Proving Temple's hypothesis for ¹Σ⁺, ³Σ⁺ and ³Π in Li₃He⁹⁺ (line, R = 1 bohr)

Two electrons move in the continuum around fixed nuclei: Li(1), Li(2), Li(3) and He lie on a line in that order, with spacing R, where R = 1. In atomic units Ĥ = h₁ + h₂ + 1/r₁₂, with h = −∇²/2 − 3/r_Li(1) − 3/r_Li(2) − 3/r_Li(3) − 2/r_He. Energies omit the nuclear repulsion, 6/1 + 2·9/1 + 6/2 + 9/2 + 6/3 = 33.5. The point group is C∞v, of whose rotations about the z axis only multiples of 45° are used to sort the states. In each of the sectors ¹Σ⁺ (totally symmetric), ³Σ⁺ and ³Π (transforming like x), the levels are E₀ ≤ E₁ ≤ …, with each multiplet counted once. How much repulsion must a bound on E₁ keep for Temple's inequality to bound E₀?

Bounds are rounded outwards (lower ones and ρ down, upper ones up). Gaps and widths come from the printed numbers, and the gaps are rounded up.

For a normalized ψ of K symmetrized correlated Gaussians, λ = ⟨Ĥ⟩ is an upper bound and r = (Ĥ − λ)ψ is the residual. If λ < ρ ≤ E₁, then (Ĥ − E₀)(Ĥ − ρ) ≥ 0, which gives Temple's E₀ ≥ λ − ‖r‖²/(ρ − λ). Even with half its kinetic energy, h is certified to stay above −18.4. So with T the electrons' kinetic energy and any s > 0, Ĥ + c ≥ (T + s)/2 for c = 36.8 + s/2. Dividing the product by Ĥ + c discounts the residual's short wavelengths, and gives the weighted bound E₀ ≥ λ − μ(ρ + c)/(ρ − λ) for a certified μ ≥ 2⟨r|(T + s)⁻¹|r⟩. Both norms are rounded up far enough to cover the rounding of λ.

The states of h below −3.99 are counted by the eigenvalues above 1 of its Birman–Schwinger kernel. Expanding that in 1540 Sturmians, with a bound on the rest, shows that eigenvalue number 16 is at most 0.971, so there are only 15: 7×σ + 3×π + δ. Gaussian orbitals |i⟩ approximate those, and 2×π + 3×σ more, marked °, allow for correlation. Bounds on their residuals prove h ≥ Σ eᵢ|i⟩⟨i| − 3.99(1 − P), where P projects on all 22. These are the main ones used below, with their radius about the centre of charge, their mean inverse distance from each kind of centre (which shows where they sit) and their e:

orbital | √⟨r²⟩ | ⟨1/r_Li(1)⟩ | ⟨1/r_Li(2)⟩ | ⟨1/r_Li(3)⟩ | ⟨1/r_He⟩ | e
1σ | 0.704 | 0.95 | 2.43 | 1.62 | 0.62 | −11.909
2σ | 0.985 | 1.21 | 1.38 | 2.18 | 0.81 | −10.473
3σ | 1.28 | 2.45 | 1.53 | 0.92 | 0.54 | −8.963
4σ | 1.60 | 0.48 | 0.73 | 1.23 | 2.14 | −6.848
1π | 1.1 | 0.72 | 1.12 | 0.97 | 0.57 | −6.599
5σ | 1.4 | 0.63 | 0.99 | 0.86 | 0.52 | −5.414
2π | 1.5 | 0.77 | 0.82 | 0.87 | 0.65 | −5.354
6σ | 1.6 | 1.03 | 1.00 | 0.95 | 0.60 | −4.488
7σ | 2.0 | 0.83 | 0.64 | 0.57 | 0.54 | −4.317
3π | 1.9 | 0.67 | 0.72 | 0.67 | 0.63 | −4.162
5π° | 1.6 | 0.72 | 0.97 | 1.11 | 0.61 | −2.875

Without repulsion a configuration has its bare energy, the sum of its e. A state with an electron outside P is only known to lie above −11.909 − 3.99 = −15.899, a ceiling on every bound from these orbitals. Bazley's projection restores part of the repulsion: by Cauchy–Schwarz, 1/r₁₂ is at least the operator that is (Q r₁₂ Q)⁻¹ on a set Q of configurations and 0 elsewhere, so that replacement lowers every level. A bound is set either by an eigenvalue of the matrix inside Q or by something left outside. Q starts from the lowest two configurations. Each later step adds the lowest one outside if that holds the bound down, and otherwise the one that gains most at that step. The first few give a certificate: with their bare energies D on a diagonal and a rounded matrix M ≥ Q r₁₂ Q, completing squares in D + M⁻¹ − x leaves as many negative ones as there are eigenvalues below x. That is done with the exact M⁻¹ and shown rounded, without terms under 0.0005, and rounding M and x can leave it a little below the table's row for the same configurations. The conclusions use each table's last row, and not these short certificates. Each table also shows how far below λ the two bounds on E₀ fall with that ρ, rounded up.

¹Σ⁺ has 10·11/2 (σ⊗σ) + 5·6/2 (π⊗π) + 1·2/2 (δ⊗δ) = 71 configurations. With K = 256 (28 s), λ = −22.411001, ‖r‖² = 1.38, s = 5, c = 39.3 and μ = 7.25×10⁻⁵.

added to Q | its bare energy | ρ set by | ρ | ρ − λ | Temple gap | weighted gap
nothing |  | 1σ 2σ | −22.382 | 0.029001 | 47.6 | 0.042294
(1σ)² | −11.909 − 11.909 = −23.818 | 1σ 2σ | −22.382 | 0.029001 | 47.6 | 0.042294
1σ 2σ | −11.909 − 10.473 = −22.382 | Q's matrix | −21.174 | 1.237001 | 1.12 | 0.001063
1σ 4σ | −11.909 − 6.848 = −18.757 | Q's matrix | −21.135 | 1.276001 | 1.09 | 0.001033
2σ 3σ | −10.473 − 8.963 = −19.436 | Q's matrix | −21.123 | 1.288001 | 1.08 | 0.001024
2σ 5σ | −10.473 − 5.414 = −15.887 | Q's matrix | −21.110 | 1.301001 | 1.07 | 0.001014
1σ 7σ | −11.909 − 4.317 = −16.226 | Q's matrix | −21.101 | 1.310001 | 1.06 | 0.001008
all 71 |  | Q's matrix | −21.022 | 1.389001 | 0.994 | 0.000955

Dropping the repulsion already gives ρ > λ. For the first three, with x = −21.137:

rows of M | rows of M⁻¹, to four decimals | diagonal of D + M⁻¹ − x
0.880  −0.044  0.061 | 1.1413  0.0506  −0.0343 | −1.5397
−0.044  0.832  −0.236 | 0.0506  1.2540  0.1741 | 0.0090
0.061  −0.236  1.682 | −0.0343  0.1741  0.6202 | 3.0002

The quadratic form is about 3.000(v₃ − 0.011v₁ + 0.058v₂)² − 1.540(v₁ − 0.034v₂)² + 0.0007v₂². Outside Q nothing is below (2σ)² at −20.946, so E₁ ≥ −21.137, against the table's −21.135.

³Σ⁺ has 10·9/2 (σ⊗σ) + 5·4/2 (π⊗π) = 55 configurations. With K = 256 (29 s), λ = −21.550721, ‖r‖² = 1.32, s = 5, c = 39.3 and μ = 6.05×10⁻⁵.

added to Q | its bare energy | ρ set by | ρ | ρ − λ | Temple gap | weighted gap
nothing |  | 1σ 3σ | −20.872 | 0.678721 | 1.95 | 0.001643
1σ 2σ | −11.909 − 10.473 = −22.382 | 1σ 3σ | −20.872 | 0.678721 | 1.95 | 0.001643
1σ 3σ | −11.909 − 8.963 = −20.872 | Q's matrix | −20.104 | 1.446721 | 0.913 | 0.000803
1σ 6σ | −11.909 − 4.488 = −16.397 | Q's matrix | −20.095 | 1.455721 | 0.907 | 0.000799
2σ 4σ | −10.473 − 6.848 = −17.321 | Q's matrix | −20.087 | 1.463721 | 0.902 | 0.000795
2σ 3σ | −10.473 − 8.963 = −19.436 | Q's matrix | −20.080 | 1.470721 | 0.898 | 0.000791
2σ 6σ | −10.473 − 4.488 = −14.961 | Q's matrix | −20.074 | 1.476721 | 0.894 | 0.000788
all 55 |  | Q's matrix | −20.050 | 1.500721 | 0.880 | 0.000777

Dropping the repulsion already gives ρ > λ. For the first three, with x = −20.096:

rows of M | rows of M⁻¹, to four decimals | diagonal of D + M⁻¹ − x
1.363  −0.109  0.020 | 0.7386  0.0609  −0.0027 | −1.5474
−0.109  1.315  −0.173 | 0.0609  0.7767  0.0853 | 0.0007
0.020  −0.173  1.561 | −0.0027  0.0853  0.6501 | 4.3491

The quadratic form is about 4.349(v₃ − 0.001v₁ + 0.020v₂)² − 1.547(v₁ − 0.039v₂)² + 0.0014v₂². Outside Q nothing is below 2σ 3σ at −19.436, so E₁ ≥ −20.096, against the table's −20.095.

³Π has 10·5 (σ⊗π) + 5·1 (π⊗δ) = 55 configurations. With K = 256 (51 s), λ = −17.61543, ‖r‖² = 0.750, s = 10, c = 41.8 and μ = 0.000154. This ψ also reaches ³Φ, which Bazley's bound puts above −15.899.

added to Q | its bare energy | ρ set by | ρ | ρ − λ | Temple gap | weighted gap
nothing |  | 1σ 2π | −17.263 | 0.35243 | 2.13 | 0.01073
1σ 1π | −11.909 − 6.599 = −18.508 | 1σ 2π | −17.263 | 0.35243 | 2.13 | 0.01073
1σ 2π | −11.909 − 5.354 = −17.263 | 2σ 1π | −17.072 | 0.54343 | 1.39 | 0.00701
2σ 1π | −10.473 − 6.599 = −17.072 | Q's matrix | −16.619 | 0.99643 | 0.753 | 0.00390
1σ 5π° | −11.909 − 2.875 = −14.784 | Q's matrix | −16.595 | 1.02043 | 0.735 | 0.00381
2σ 3π | −10.473 − 4.162 = −14.635 | Q's matrix | −16.582 | 1.03343 | 0.726 | 0.00376
3σ 2π | −8.963 − 5.354 = −14.317 | Q's matrix | −16.579 | 1.03643 | 0.724 | 0.00375
all 55 |  | Q's matrix | −16.573 | 1.04243 | 0.720 | 0.00373

Dropping the repulsion already gives ρ > λ. For the first three, with x = −16.62:

rows of M | rows of M⁻¹, to four decimals | diagonal of D + M⁻¹ − x
1.274  −0.024  −0.010 | 0.7852  0.0133  0.0074 | −1.1028
−0.024  1.515  −0.179 | 0.0133  0.6705  0.0866 | 0.0275
−0.010  −0.179  1.388 | 0.0074  0.0866  0.7317 | 0.2797

The quadratic form is about −1.103(v₁ − 0.012v₂ − 0.007v₃)² + 0.280(v₃ + 0.310v₂)² + 0.0008v₂². Outside Q nothing is below 1σ 3π at −16.071, so E₁ ≥ −16.62, against the table's −16.619.

Below, E₀ is enclosed by λ and the smallest gap. Separate Ritz calculations bound E₁ from above. The width of E₀'s enclosure is given relative to the ionization energy (the ion's ground energy, from a separate trial function, less this level's upper bound: −11.904 + 22.411 = 10.507 for ¹Σ⁺, −11.904 + 21.550 = 9.646 for ³Σ⁺, −11.904 + 17.615 = 5.711 for ³Π).

sector | leading configurations of E₀ → E₁ (uncertified) | E₀ | width | E₁ | E₁ − E₀
¹Σ⁺ | (1σ)² (95%) → 1σ 2σ (92%) | [−22.411956, −22.411001] | 0.0091% | [−21.022, −20.889] | [1.389, 1.523]
³Σ⁺ | 1σ 2σ (99%) → 1σ 3σ (98%) | [−21.551498, −21.550721] | 0.0081% | [−20.05, −20.004] | [1.500, 1.548]
³Π | 1σ 1π (99%) → 1σ 2π (87%) | [−17.61916, −17.61543] | 0.065% | [−16.573, −16.534] | [1.042, 1.086]

The second Ritz value of ψ's Gaussians, −16.495 in ³Π, is above E₁ and would be a false ρ. The lowest triplet is ³Σ⁺, as the same methods give ³Π ≥ −17.61916 and at least −15.899 in every other sector.